Do 3pσ and 3dσ cross in BH⁵⁺?

An electron in ℝ³ has H = −½Δ − 5/r_A − 1/r_B in atomic units, with A and B fixed R apart. In ξ = (r_A+r_B)/R and η = (r_B−r_A)/R, the level 3pσ has axial angular momentum m = 0, one node in ξ and one node in η, and 3dσ has m = 0, no node in ξ and 2 nodes in η (the names are those of the united atom). Are their energies E(R) ever equal?

Bounds are rounded outwards (lower ones down, upper ones up). The column "apart by at least" and the percentage come from the printed bounds.

3pσ starts from charge 6's 3p as −2 − (8/9)R². 2sσ and 3pσ never cross, so at large R they end at −25/8 (n = 2 on A) and −25/18 (n = 3 on A), 3pσ with parabolic numbers n₁ = 1, n₂ = 1. There it is about −25/18 − 1/R.
3dσ starts from charge 6's 3d as −2 − (8/63)R². 1sσ, 2pσ and 3dσ never cross, so at large R they end at −25/2 (n = 1 on A), −25/8 (n = 2 on A) and −25/18 (n = 3 on A), 3dσ with parabolic numbers n₁ = 0, n₂ = 2. There it is about −25/18 − 1/R − 9/(5R²).
These series put 3pσ lower at small R and 3dσ lower at large R.

With E = −2p²/R², 2r_Ar_B(H−E) is the sum of X = −∂(ξ²−1)∂ + p²(ξ²−1) − 6Rξ on ξ > 1 and Y = −∂(1−η²)∂ + p²(1−η²) − 4Rη on |η| < 1. 3pσ pairs X's second eigenvalue α with Y's second β, and 3dσ the lowest with the third. As α + β grows with p and vanishes at the level, a level is above a trial energy exactly when its α + β > 0 there. On Laguerre and Legendre series, X and Y are diagonal plus a sum of squares. Dropping the squares beyond a cut gives exact floors under α and β, and zeroing the coefficients beyond it gives ceilings.
At R = 0.5 and p = 0.51, 3pσ has α ≤ −2.44 and β ≤ 2.42, so α + β ≤ −0.02; 3dσ has α ≥ −6.1 and β ≥ 6.2, so α + β ≥ 0.1. So 3pσ < −2(0.51/0.5)² < 3dσ.
At R = 0.9 and p = 0.92, 3pσ has α ≥ −2.93 and β ≥ 3.08, so α + β ≥ 0.15; 3dσ has α ≤ −6.84 and β ≤ 6.71, so α + β ≤ −0.13. So 3dσ < −2(0.92/0.9)² < 3pσ.
Hence they cross between 0.5 and 0.9. At 0.9, cuts at N Laguerre and L Legendre terms give:
N | L | 3dσ | 3pσ | apart by at least | time
3 | 4 | [−2.30, −2.12] | [−2.07, −2.03] | 0.05 | 5 ms
3 | 6 | [−2.1373, −2.1369] | [−2.0388, −2.0387] | 0.0981 | 5 ms

Bisecting [0.5, 0.9], with cuts that enclose each level to 1/30 of their difference before rounding:
R | 3pσ | 3dσ | lower | N, L (each the larger of the two levels')
0.7 | [−2.0809, −2.0808] | [−2.0769, −2.0767] | 3pσ | 4, 6
0.8 | [−2.063, −2.061] | [−2.105, −2.104] | 3dσ | 3, 6
0.75 | [−2.073, −2.071] | [−2.091, −2.090] | 3dσ | 3, 6
0.72 | [−2.0776, −2.0773] | [−2.0820, −2.0819] | 3dσ | 3, 6
0.71 | [−2.07920, −2.07919] | [−2.07932, −2.07931] | 3dσ | 5, 7
0.705 | [−2.0801, −2.0800] | [−2.0781, −2.0780] | 3pσ | 4, 7
0.708 | [−2.07954, −2.07952] | [−2.07881, −2.07880] | 3pσ | 4, 7
A crossing lies in [0.708, 0.71], a range of 0.28%. The product RE falls as R grows, by the virial theorem, so the energy there is between 0.71×(−2.0792)/0.708 ≥ −2.086 and 0.708×(−2.0795)/0.71 ≤ −2.073, using long cuts for 3pσ's floor at 0.71 and its ceiling at 0.708.

There, uncertified, 3pσ has kinetic energy 1.96, ⟨ξ⟩ = 2.59 and ⟨η⟩ = −0.21 in its eigenfunctions of X and Y, and 3dσ has 2.26, 3.29 and −0.14, so the slopes differ by 0.30/0.708 ≈ 0.42. Both have m = 0, yet the non-crossing rule fails, because α is a further conserved quantity: about −2.75 for 3pσ and −6.44 for 3dσ.

Since RE falls, on a stretch [x, y] the difference 3pσ − 3dσ is at least (y × 3pσ's floor at y − x × 3dσ's ceiling at x)/y:
on [1.58, 2], (1.58×2.37 − 2×1.81)/2 ≥ 0.0623;
on [1.35, 1.58], (1.35×2.3 − 1.58×1.88)/1.58 ≥ 0.0851;
on [1.21, 1.35], (1.21×2.25 − 1.35×1.93)/1.35 ≥ 0.0866;
on [1.11, 1.21], (1.11×2.21 − 1.21×1.97)/1.21 ≥ 0.0573;
on [1.033, 1.11], (1.033×2.18 − 1.11×1.99)/1.11 ≥ 0.0387;
on [0.976, 1.033], (0.976×2.16 − 1.033×2.01)/1.033 ≥ 0.0308;
on [0.932, 0.976], (0.932×2.14 − 0.976×2.02)/0.976 ≥ 0.0235;
on [0.9, 0.932], (0.9×2.13 − 0.932×2.04)/0.932 ≥ 0.0168.
That excludes a crossing from 0.9 to 2.